Ising model on the body-centred tetragonal lattice: how to share the energy among clusters

The infinite body-centred tetragonal lattice consists of the integer points (x, y, z) with all three coordinates even or all odd, with metric R² = x² + y² + 3z². Each site has a spin σ = ±1, and H = Σ J σᵢσⱼ − Σ h σᵢ, counting each pair once, with couplings labelled by symmetry class.

class | R² | example | pairs per site
1 | 4 | (0,0,0) to (2,0,0) | 2
2 | 5 | (0,0,0) to (1,1,1) | 4

Bound the ground-state energy per site, E₀, for (J₁, J₂, h) = (2, 1, 9), (5, 4, 18) and (−6, 2, 1).

With spatial averages M = ⟨σ⟩ and C = ⟨σᵢσⱼ⟩, the energy per site is E = 2J₁C₁ + 4J₂C₂ − hM. If a cluster's energy ε averages to E over its symmetry images, then E₀ ≥ min ε. Equal shares divide each coefficient by the number of such terms in the cluster. Optimized shares, from a linear program, move weight between terms that are congruent under the lattice's symmetries. Consistent marginals also allow differences of congruent products that are not in H, which average to zero too. Every bound is checked exactly on all states. The clusters need not be nested, and a site's letter also stands for its value.

sites | cluster | terms in M, C₁, C₂ | states up to symmetry
6 | a (1,1,−1), b (0,0,0), c (2,0,0), d (0,2,0), e (2,2,0), f (1,1,1) | 6, 4, 8 | 18
9 | a (0,−2,0), b (−2,0,0), c (0,0,0), d (2,0,0), e (0,2,0), f (−1,−1,1), g (1,−1,1), k (−1,1,1), l (1,1,1) | 9, 8, 12 | 102
10 | a (−1,1,−1), b (1,1,−1), c (−2,0,0), d (0,0,0), e (2,0,0), f (−2,2,0), g (0,2,0), k (2,2,0), l (−1,1,1), m (1,1,1) | 10, 9, 16 | 204
13 | a (0,0,0), b (2,0,0), c (0,2,0), d (2,2,0), e (1,−1,1), f (−1,1,1), g (1,1,1), k (3,1,1), l (1,3,1), m (0,0,2), o (2,0,2), p (0,2,2), r (2,2,2) | 13, 12, 24 | 708

The 6-site cluster can be checked by hand. The table below lists its states up to symmetry, with their sums of the terms in M, C₁, C₂, and their energies.
For (2, 1, 9), equal shares for (M, C₁, C₂) are (−3/2, 1, 1/2), which gives ε₁ ≥ −7. Adding (2/3)(a + f) − (1/3)(b + c + d + e), which averages to 0, gives ε₁′ ≥ −17/3.
For (5, 4, 18), equal shares are (−3, 5/2, 2), which gives ε₂ ≥ −16. Adding (2/3)(a + f) − (1/3)(b + c + d + e), which averages to 0, gives ε₂′ ≥ −44/3.
For (−6, 2, 1), equal shares are (−1/6, −3, 1), which gives ε₃ ≥ −61/3. Adding −(1/12)(a + f) + (1/24)(b + c + d + e), which averages to 0, gives ε₃′ ≥ −20.

abcdef | sums of its terms | 2ε₁ | 3ε₁′ | 2ε₂ | 3ε₂′ | 6ε₃ | 4ε₃′
++++++ | 6, 4, 8 | −2 | −3 | 16 | 24 | −30 | −20
+++++− | 4, 4, 0 | −4 | −10 | −4 | −10 | −76 | −50
++++−+ | 4, 0, 4 | −8 | −10 | −8 | −10 | 20 | 13
++++−− | 2, 0, 0 | −6 | −11 | −12 | −20 | −2 | −1
+++−−+ | 2, 0, 0 | −6 | −5 | −12 | −14 | −2 | −2
+++−−− | 0, 0, 0 | 0 | 0 | 0 | 0 | 0 | 0
++−−++ | 2, −4, 0 | −14 | −17 | −32 | −44 | 70 | 46
++−−+− | 0, −4, 0 | −8 | −12 | −20 | −30 | 72 | 48
++−−−+ | 0, 0, −4 | −4 | 0 | −16 | −18 | −24 | −17
++−−−− | −2, 0, 0 | 6 | 11 | 12 | 20 | 2 | 1
+−−−−+ | −2, 4, −8 | 6 | 17 | 0 | 8 | −118 | −80
+−−−−− | −4, 4, 0 | 20 | 34 | 44 | 70 | −68 | −46
−++++− | 2, 4, −8 | −6 | −17 | −24 | −44 | −122 | −80
−+++−− | 0, 0, −4 | −4 | −12 | −16 | −30 | −24 | −15
−++−−− | −2, 0, 0 | 6 | 5 | 12 | 14 | 2 | 2
−+−−+− | −2, −4, 0 | −2 | −7 | −8 | −16 | 74 | 50
−+−−−− | −4, 0, 4 | 16 | 22 | 40 | 58 | 28 | 19
−−−−−− | −6, 4, 8 | 34 | 51 | 88 | 132 | −18 | −12

For (2, 1, 9), take σ = −1 only where x + y + z ≡ 0 mod 4 (4-site cell). Its moments (M, C₁, C₂) are (1/2, 0, 0), so E₀ ≤ −9/2. The table gives a lowest state of each cluster under equal shares, and its lower bounds. Gaps, in brackets, are relative to the ordering energy (a uniformly random configuration’s energy minus this one’s), 9/2. Consistent marginals gain nothing over optimized shares on these clusters.

sites | lowest state | equal | optimized
6 | ++−−++ | −7 (56%) | −17/3 (26%)
9 | ++−+++−−+ | −7 (56%) | −9/2
10 | +++−+−+−++ | −262/45 (29%) | −9/2
13 | +−−+++−+++−−+ | −79/13 (35%) | −9/2

So E₀ = −9/2. On 6 sites equal shares pick ++−−++, which, averaged over the cluster's symmetries, gives ⟨b⟩ = 0 but ⟨a⟩ = 1, although these are congruent.

For (5, 4, 18), take σ = −1 only where x − y ≡ 0 mod 4 (2-site cell). Its moments are (0, −1, 0), so E₀ ≤ −10. Gaps, in brackets, are relative to the ordering energy, 10. Consistent marginals gain nothing over optimized shares on these clusters.

sites | lowest state | equal | optimized
6 | ++−−++ | −16 (60%) | −44/3 (47%)
9 | ++−+++−−+ | −16 (60%) | −10
10 | +−+−+−+++− | −592/45 (32%) | −10
13 | +−−+++−+++−−+ | −184/13 (42%) | −10

So E₀ = −10.

For (−6, 2, 1), take σ = −1 only where x ≡ 0 mod 2 (2-site cell). Its moments are (0, 1, −1), so E₀ ≤ −20. Gaps, in brackets, are relative to the ordering energy, 20. Consistent marginals gain nothing over optimized shares on these clusters.

sites | lowest state | equal | optimized
6 | −++++− | −61/3 (1.7%) | −20
9 | +++++−−−− | −181/9 (0.56%) | −20
10 | −−++++++−− | −101/5 (1.0%) | −20
13 | ++++−−−−−++++ | −263/13 (1.2%) | −20

So E₀ = −20.

The linear programs for the two largest clusters took 0.1 s on 10 sites and 0.3 s on 13 sites.